Order of two Bloch levels at k = (1/2, 1/2, 0) in a body-centred tetragonal lattice with space group I4₁

A particle in the infinite continuum has H = −∇² + V, with

V = −2 C₁ − C₂
C₁ = cos x sin z + cos y cos z
C₂ = cos(2x − y) sin z − cos(x + 2y) cos z

The coordinates are the phases bᵢ·r of the conventional cell's reciprocal basis, so ∇² = ∂x² + ∂y² + 0.75∂z², with energies in units of ħ²b₁²/2m. Reciprocal vectors G = (h, j, l) have integer entries with h + j + l even, and |G|² = h² + j² + 0.75l².

At Bloch vector k = (1/2, 1/2, 0), sector A is even under (x, y, z) → (−x, −y, z). Sector B is odd under (−x, −y, z). Bound their lowest levels, E_A and E_B, and Δ = E_B − E_A.

Bounds are rounded outwards (lower ones down, upper ones up), and each term in a sum's upper bound is rounded up. Percentages, and bounds on Δ for this V, come from the printed numbers.

Term by term V ≥ −(2×2 + 1×2) = −6, and subdividing the cell proves V ≥ v = −3.38.

Sector A has symmetrized waves of kinetic energy 0.5, 1.25, 1.25, …, of which eight are needed.

function | kinetic energy t | mean square
f₁ = cos(x/2 + y/2) | 0.5 | 1/2
f₂ = cos(x/2 − y/2) cos z | 1.25 | 1/4
f₃ = cos(x/2 − y/2) sin z | 1.25 | 1/4
f₄ = cos(3x/2 + y/2) sin z | 3.25 | 1/4
f₅ = cos(x/2 + 3y/2) cos z | 3.25 | 1/4
f₆ = cos(3x/2 − 3y/2) sin z | 5.25 | 1/4
f₇ = cos(5x/2 − y/2) sin z | 7.25 | 1/4
f₈ = cos(3x/2 + 5y/2) cos z | 9.25 | 1/4

C₁f₁ = (1/2) f₂ + (1/2) f₃ + (1/2) f₄ + (1/2) f₅
C₂f₁ = −(1/2) f₅ + (1/2) f₆ + (1/2) f₇ − (1/2) f₈
Vf₁ = −f₂ − f₃ − f₄ − 0.5 f₅ − 0.5 f₆ − 0.5 f₇ + 0.5 f₈

So f₁ has energy θ = 0.5, and squared couplings (after normalization) w₂ = 1²/2 = 0.5, w₃ = 1²/2 = 0.5, w₄ = 1²/2 = 0.5, w₅ = 0.5²/2 = 0.125, w₆ = 0.5²/2 = 0.125, w₇ = 0.5²/2 = 0.125 and w₈ = 0.5²/2 = 0.125. W = V − v is nonnegative with mean 3.38 in f₁, so Cauchy–Schwarz gives W ≥ |Wf₁⟩⟨Wf₁|/⟨f₁, Wf₁⟩ (Aronszajn). This rank-one term lifts the lowest level of −∇² + v from −2.88 to at least E, for any E between that and the next level, −2.13, at which Σ w/(t + v − E) ≤ 3.38²/(E + 2.88) − 3.38. At E = −2.21 the left side is 1/0.08 + 0.625/2.08 + 0.125/4.08 + 0.125/6.08 + 0.125/8.08 ≤ 12.500 + 0.301 + 0.031 + 0.021 + 0.016 = 12.869 and the right is at least 13.671, so E_A ≥ −2.21. V averages 0 in f₂, so f₁ + u f₂ has energy (0.5 − u + 0.625 u²)/(1 + 0.5 u²), and u = 0.85 gives E_A ≤ 0.08.

Sector B starts at t = 0.5, 1.25, 1.25, …, of which eight are needed.

function | t | mean square
g₁ = sin(x/2 + y/2) | 0.5 | 1/2
g₂ = sin(x/2 − y/2) sin z | 1.25 | 1/4
g₃ = sin(x/2 − y/2) cos z | 1.25 | 1/4
g₄ = sin(3x/2 + y/2) sin z | 3.25 | 1/4
g₅ = sin(x/2 + 3y/2) cos z | 3.25 | 1/4
g₆ = sin(3x/2 − 3y/2) sin z | 5.25 | 1/4
g₇ = sin(5x/2 − y/2) sin z | 7.25 | 1/4
g₈ = sin(3x/2 + 5y/2) cos z | 9.25 | 1/4

C₁g₁ = −(1/2) g₂ + (1/2) g₃ + (1/2) g₄ + (1/2) g₅
C₂g₁ = (1/2) g₅ − (1/2) g₆ + (1/2) g₇ − (1/2) g₈
Vg₁ = g₂ − g₃ − g₄ − 1.5 g₅ + 0.5 g₆ − 0.5 g₇ + 0.5 g₈

Here θ = 0.5, and w₂ = 1²/2 = 0.5, w₃ = 1²/2 = 0.5, w₄ = 1²/2 = 0.5, w₅ = 1.5²/2 = 1.125, w₆ = 0.5²/2 = 0.125, w₇ = 0.5²/2 = 0.125 and w₈ = 0.5²/2 = 0.125. Now W has mean 3.38, and E = −2.21 lies between −2.88 and −2.13. The sum is 1/0.08 + 1.625/2.08 + 0.125/4.08 + 0.125/6.08 + 0.125/8.08 ≤ 12.500 + 0.782 + 0.031 + 0.021 + 0.016 = 13.350, against 3.38²/0.67 − 3.38 ≥ 13.671, so E_B ≥ −2.21. V averages 0 in g₂, so g₁ + u g₂ has energy (0.5 + u + 0.625 u²)/(1 + 0.5 u²), and u = −0.85 gives E_B ≤ 0.08.

So far −2.29 ≤ Δ ≤ 2.29, which leaves the order open. Now let P project on a sector's n functions of least kinetic energy, listed above or not. Ritz's upper bound ignores the rest. Schur's lower bound keeps the couplings to them, but lowers V to −3.38 among them. Aronszajn's lowers W = V + 3.38 ≥ 0 to WP(PWP)⁻¹PW, and also bounds the second level, which Temple's inequality needs.

sector | n | Ritz (upper) | Schur | Aronszajn | Temple | (upper − best lower)/splitting | time
A | 1 | 0.50 | −2.51 | −2.21 | no bound | 4203% | 4 ms
A | 3 | −0.19 | −1.53 | −1.18 | no bound | 1535% | 4 ms
A | 9 | −0.41 | −0.89 | −0.78 | −5.73 | 574% | 5 ms
A | 20 | −0.552 | −0.631 | −0.623 | −1.050 | 110% | 6 ms
A | 44 | −0.5957 | −0.6051 | −0.6045 | −0.6947 | 14% | 11 ms
A | 107 | −0.60279 | −0.60298 | −0.60297 | −0.60659 | 0.28% | 32 ms
A | 240 | −0.60295094 | −0.60295193 | −0.60295192 | −0.60298697 | 0.0015% | 0.1 s
B | 1 | 0.50 | −2.56 | −2.21 | no bound | 4203% | 4 ms
B | 3 | −0.19 | −1.45 | −1.18 | no bound | 1535% | 4 ms
B | 9 | −0.52 | −0.95 | −0.80 | −2.78 | 434% | 5 ms
B | 20 | −0.619 | −0.691 | −0.684 | −0.967 | 101% | 6 ms
B | 44 | −0.6616 | −0.6692 | −0.6687 | −0.7239 | 11% | 10 ms
B | 107 | −0.66732 | −0.66745 | −0.66745 | −0.66934 | 0.20% | 32 ms
B | 240 | −0.6674294 | −0.6674306 | −0.6674306 | −0.6674597 | 0.0019% | 0.1 s

Hence −0.06447966 ≤ Δ ≤ −0.06447748, and B is lower. Among all the levels at this k (uncertified), E_A is band 2 and E_B is band 1.

First-order perturbation theory gives Δ = 0, missing the splitting. Second order gives 0.5 − 1/0.75 − 0.625/2.75 − 0.125/4.75 − 0.125/6.75 − 0.125/8.75 ≈ −1.11973 for A, which is provably too low, by about 801% of |Δ|. For B it gives 0.5 − 1/0.75 − 1.625/2.75 − 0.125/4.75 − 0.125/6.75 − 0.125/8.75 ≈ −1.48336, which is provably too low, by about 1265% of |Δ|.

With λV in place of V, the two unrounded second-order sums predict Δ ≈ −0.3636 λ².

λ | predicted | certified Δ
−1 | −0.364 | [−0.0645, −0.0644]
0.25 | −0.0227 | [−0.0179, −0.0178]
0.5 | −0.0909 | [−0.0438, −0.0437]
1 | −0.364 | [−0.0645, −0.0644]
2 | −1.45 | [−0.0509, −0.0507]
4 | −5.82 | [−0.0201, −0.0181]